Ground-state phase diagram of the 3-state Potts model on the Lieb lattice

The infinite Lieb lattice consists of the integer points (x, y) with no odd coordinate (type A) or one (type B), with metric R² = x² + y². Each site has one of 3 colours s, and H = Σ J δ(sᵢ, sⱼ), counting each pair once, with couplings labelled by symmetry class.

class | R² | example | pairs per site
1 | 1 | (0,0) to (1,0), A–B | 4/3
2 | 2 | (1,0) to (0,1), B–B | 4/3
3′ | 4 | (−1,0) to (1,0), B–B, a site at its midpoint | 2/3

Bound the ground-state energy per site, E₀, for all real J₁, J₂ and J₃′.

With spatial averages P = ⟨δ(sᵢ, sⱼ)⟩, the energy per site is E = (4/3)J₁P₁ + (4/3)J₂P₂ + (2/3)J₃′P₃′. An inequality that holds in every state of a small cluster can be averaged over all the cluster's symmetry images. That makes it a linear constraint on these moments in any configuration, periodic or not. Below, a, b, c, … are the values on a cluster's sites, in order, and brackets give the classes of their pairs.

On the straight row a (−1,0), b (0,0), c (1,0) [ab, bc in class 1; ac in 3′], weights 1, −1, 1 give ⟨Σ N²⟩ = 3 − 4P₁ + 2P₃′ ≥ 1, or L₁ = 1 − 2P₁ + P₃′ ≥ 0. Here N is the total weight of the sites of one colour, and 3 integers with a given sum have the least Σ N² when as equal as possible.
On the right triangle a (0,0), b (1,0), c (0,1) [ab, ac in 1; bc in 2], weights −1, 1, 1 give ⟨Σ N²⟩ = 3 − 4P₁ + 2P₂ ≥ 1, or L₂ = 1 − 2P₁ + P₂ ≥ 0.
On (−1,0), (1,0), (0,1) [ac, bc in 2; ab in 3′], weights 1, 1, −1 give ⟨Σ N²⟩ = 3 − 4P₂ + 2P₃′ ≥ 1, or L₃ = 1 − 2P₂ + P₃′ ≥ 0.
On the square a (0,−1), b (−1,0), c (1,0), d (0,1) [ab, ac, bd, cd in 2; ad, bc in 3′], unit weights give ⟨Σ N²⟩ = 4 + 8P₂ + 4P₃′ ≥ 4+1+1, or L₄ = −1 + 4P₂ + 2P₃′ ≥ 0.
On the centred square a (0,−1), b (−1,0), c (0,0), d (1,0), e (0,1) [ac, bc, cd, ce in 1; ab, ad, be, de in 2; ae, bd in 3′], unit weights give ⟨Σ N²⟩ = 5 + 8P₁ + 8P₂ + 4P₃′ ≥ 4+4+1, or L₅ = −1 + 2P₁ + 2P₂ + P₃′ ≥ 0.
On the sites of L₅, weights 1, 1, −2, 1, 1 give ⟨Σ N²⟩ = 8 − 16P₁ + 8P₂ + 4P₃′ ≥ 1+1, or L₆ = 3 − 8P₁ + 4P₂ + 2P₃′ ≥ 0.

These, with the obvious P₁ ≥ 0, P₂ ≥ 0, P₃′ ≥ 0 and 1 − P₃′ ≥ 0, enclose a polytope with 11 vertices. As E is linear, its least value at a vertex bounds E₀ from below.

vertex | k with Lₖ = 0 | P₁ | P₂ | P₃′ | E
I | 1, 2, 3 | 1 | 1 | 1 | (4J₁ + 4J₂ + 2J₃′)/3
II | 2 | 1/2 | 0 | 1 | (2J₁ + 2J₃′)/3
III | 3 | 0 | 1 | 1 | (4J₂ + 2J₃′)/3
IV | 5 | 0 | 0 | 1 | 2J₃′/3
V | 1, 2, 6 | 3/4 | 1/2 | 1/2 | (3J₁ + 2J₂ + J₃′)/3
VI | 1, 3 | 1/2 | 1/2 | 0 | (2J₁ + 2J₂)/3
VII | 1, 4, 6 | 1/2 | 1/4 | 0 | (2J₁ + J₂)/3
VIII | 2, 4, 6 | 1/2 | 0 | 1/2 | (2J₁ + J₃′)/3
IX | 4, 5 | 1/4 | 1/4 | 0 | (J₁ + J₂)/3
X | 4, 5 | 1/4 | 0 | 1/2 | (J₁ + J₃′)/3
XI | 3, 5 | 0 | 1/2 | 0 | 2J₂/3

Periodic structures realize these:
I: colour 1 everywhere.
II: colour 1 where x ≡ 1 mod 2; otherwise colour 2 (3-site cell).
III: colour 1 on type A and colour 2 on type B.
IV: colour 1 at (1,0); colour 2 at (0,0); otherwise colour 3, with periods (2,0), (0,2) (3-site cell).
V: colour 1 at (0,1); otherwise colour 2, with periods (2,2), (2,−2) (6-site √2×√2 cell).
VI: colour 1 where x − y ≡ 0, 3 mod 4; otherwise colour 2 (6-site √2×√2 cell).
VII: colour 1 at (0,1); colour 2 at (1,0); otherwise colour 3, with periods (2,2), (2,−2) (6-site √2×√2 cell).
VIII: colour 1 at (0,1); colour 2 at (0,3); otherwise colour 3, with periods (2,2), (2,−2) (6-site √2×√2 cell).
IX: colour 1 at (1,2); colour 2 at (1,0), (0,1); otherwise colour 3, with periods (2,2), (2,−2) (6-site √2×√2 cell).
X: colour 1 at (0,0), (1,0); colour 2 at (0,1), (0,3); otherwise colour 3, with periods (2,2), (2,−2) (6-site √2×√2 cell).
XI: colour 1 where x + y ≡ 1 mod 4; colour 2 for 0, 2; otherwise colour 3 (6-site √2×√2 cell).

As all 11 are realized, the bound is always exact. A realized vertex is a ground state wherever no adjacent vertex (in brackets) is lower, for example:
V: J₁ + 2J₂ + J₃′ ≥ 0 (I), J₁ + J₂ + J₃′ ≤ 0 (VII), J₁ + 2J₂ ≤ 0 (VIII).
VI: J₁ + J₂ + J₃′ ≥ 0 (I), J₂ ≤ 0 (VII), J₁ ≤ 0 (XI).
VII: J₁ + J₂ + J₃′ ≥ 0 (V), J₂ ≥ 0 (VI), J₃′ ≥ J₂ (VIII), J₁ ≤ 0 (IX).
VIII: J₃′ ≥ 0 (II), J₁ + 2J₂ ≥ 0 (V), J₂ ≥ J₃′ (VII), J₁ ≤ 0 (X).
IX: J₁ ≥ 0 (VII), J₃′ ≥ J₂ (X), J₂ ≥ J₁ (XI).
X: J₃′ ≥ J₁ (IV), J₁ ≥ 0 (VIII), J₂ ≥ J₃′ (IX).
XI: J₂ + J₃′ ≥ 0 (III), J₃′ ≥ J₂ (IV), J₁ ≥ 0 (VI), J₁ ≥ J₂ (IX).

The last table starts from the box in which each moment has its own range, and admits the Lₖ by cluster size. It counts the region's vertices and those that a structure realizes. The searches whose results were kept took 0.01 s, with candidate clusters and inequalities already listed.

inequalities | vertices | realized | relative volume
none | 8 | 3 | 2.26
up to 3 sites | 8 | 6 | 1.13
up to 4 sites | 11 | 8 | 1.05
up to 5 sites | 11 | 11 | 1.00